Effective mass along ∇y from the ground state's density, in a base-centred orthorhombic lattice with space group Cmm2

In the infinite continuum, H = −∇² + (∇²√ρ)/√ρ has ground state √ρ, where

ρ = 1 − 0.4 C₁ + 0.15 C₂ − 0.6 C₃
C₁ = cos z
C₂ = sin z
C₃ = cos x cos y sin z

The coordinates are the phases of the reciprocal basis vectors, in which ∇² = ∂x² + 1.5∂y² + 2∂z². For small k along ∇y the lowest band is φ|k|². Bound φ = m/m*, which is also a mean-field condensate's superfluid fraction at this density.

Bounds are rounded outwards (lower ones down, upper ones up). Percentages come from the printed numbers.

For periodic u, the state √ρ exp(iκ(y + u)) has energy κ²J, where J = ⟨ρ|∇(y + u)|²⟩ is a mean over the cell. The best u is exact to order κ², so φ = min J/1.5. Subdividing the cell proves 0.14 ≤ ρ ≤ 1.86, so φ ≥ 0.14. By Cauchy–Schwarz, any conserved current also gives a lower bound. A uniform one gives φ ≥ 1/⟨1/ρ⟩ ≥ 0.83, and straight streamlines (Leggett) the mean of each line's harmonic mean, φ ≥ 0.94. At fixed y, ρ averages to 1, so no u(y) improves on φ ≤ 1.

Any u has a residual r = ∇·ρ∇(y + u), and correcting it would lower J by exactly ⟨r (−∇·ρ∇)⁻¹ r⟩. Replacing ρ there by its extremes puts the minimum between J − R/0.14 and J − R/1.86, where R = ⟨r (−∇²)⁻¹ r⟩. These eight waves are needed, with −∇²f = tf:

wave | t | mean square
f₁ = cos x sin y sin z | 4.5 | 1/8
f₂ = cos x sin y | 2.5 | 1/4
f₃ = sin 2y | 6 | 1/2
f₄ = cos 2x sin 2y | 10 | 1/4
f₅ = cos x sin y sin 2z | 10.5 | 1/8
f₆ = cos x sin y cos 2z | 10.5 | 1/8
f₇ = sin 2y cos 2z | 14 | 1/4
f₈ = cos 2x sin 2y cos 2z | 18 | 1/8

∇y·∇C₁ = 0, ∇y·∇C₂ = 0 and ∇y·∇C₃ = −1.5 f₁. So u = 0 has r = 0.9 f₁ and R = 0.9²×(1/8)/4.5 ≈ 0.02250, giving 0.892 ≤ φ ≤ 0.992, which gains nothing from below. Next vary u in f₁.

−∇·(C₁∇f₁) = (13/4) f₅
−∇·(C₂∇f₁) = (5/4) f₂ − (13/4) f₆
−∇·(C₃∇f₁) = (3/8) f₃ + (5/8) f₄ − (7/8) f₇ − (9/8) f₈

With coefficient c₁, J = 1.5 − 0.225 c₁ + 0.5625 c₁². Near its minimum, u = 0.2 f₁ has J ≈ 1.47750 and
r = −0.0375 f₂ + 0.045 f₃ + 0.075 f₄ + 0.26 f₅ + 0.0975 f₆ − 0.105 f₇ − 0.135 f₈.
Then R ≈ 0.00169 (its largest parts being 48% from f₅, 12% from f₇ and 10% from f₃), so 0.9769 ≤ φ ≤ 0.9844. The best u has the symmetry of ∇y·∇ρ, and all such waves up to a cutoff give:

symmetrized waves in u | J/1.5 ≤ | φ ≥ | φ ≤ | width/(1 − φ) | time
3 with t ≤ 4.5 | 0.9850 | 0.9774 | 0.9844 | 43% | 0.7 ms
7 with t ≤ 10 | 0.9847 | 0.9783 | 0.9842 | 36% | 0.6 ms
16 with t ≤ 14 | 0.9839 | 0.9826 | 0.9838 | 7.3% | 0.8 ms
36 with t ≤ 24.5 | 0.98364 | 0.98340 | 0.98363 | 1.4% | 0.9 ms
82 with t ≤ 42 | 0.983599 | 0.983565 | 0.983597 | 0.20% | 6 ms
183 with t ≤ 72 | 0.9835924 | 0.9835887 | 0.9835921 | 0.021% | 8 ms
405 with t ≤ 124 | 0.98359155 | 0.98359136 | 0.98359153 | 0.0010% | 24 ms

So 1.01668219 ≤ m*/m ≤ 1.01668238. Second order in ρ − 1 gives 1 − 0.02250/1.5, which is provably too high, by about 8.6% of 1 − φ. Along ∇x, φ lies in [0.9891, 0.9892], so that direction is lighter. Along ∇z, φ lies in [0.8776, 0.8777], so that direction is heavier.

Changing the modulation gives:

ρ | second order | certified φ
1 − 0.2 C₁ + 0.075 C₂ − 0.3 C₃ | 0.9963 | [0.9961, 0.9962]
1 + 0.15 C₂ − 0.6 C₃ | 0.9850 | [0.9843, 0.9844]
1 − 0.4 C₁ − 0.6 C₃ | 0.9850 | [0.9838, 0.9839]
1 − 0.4 C₁ + 0.15 C₂ | 1 | 1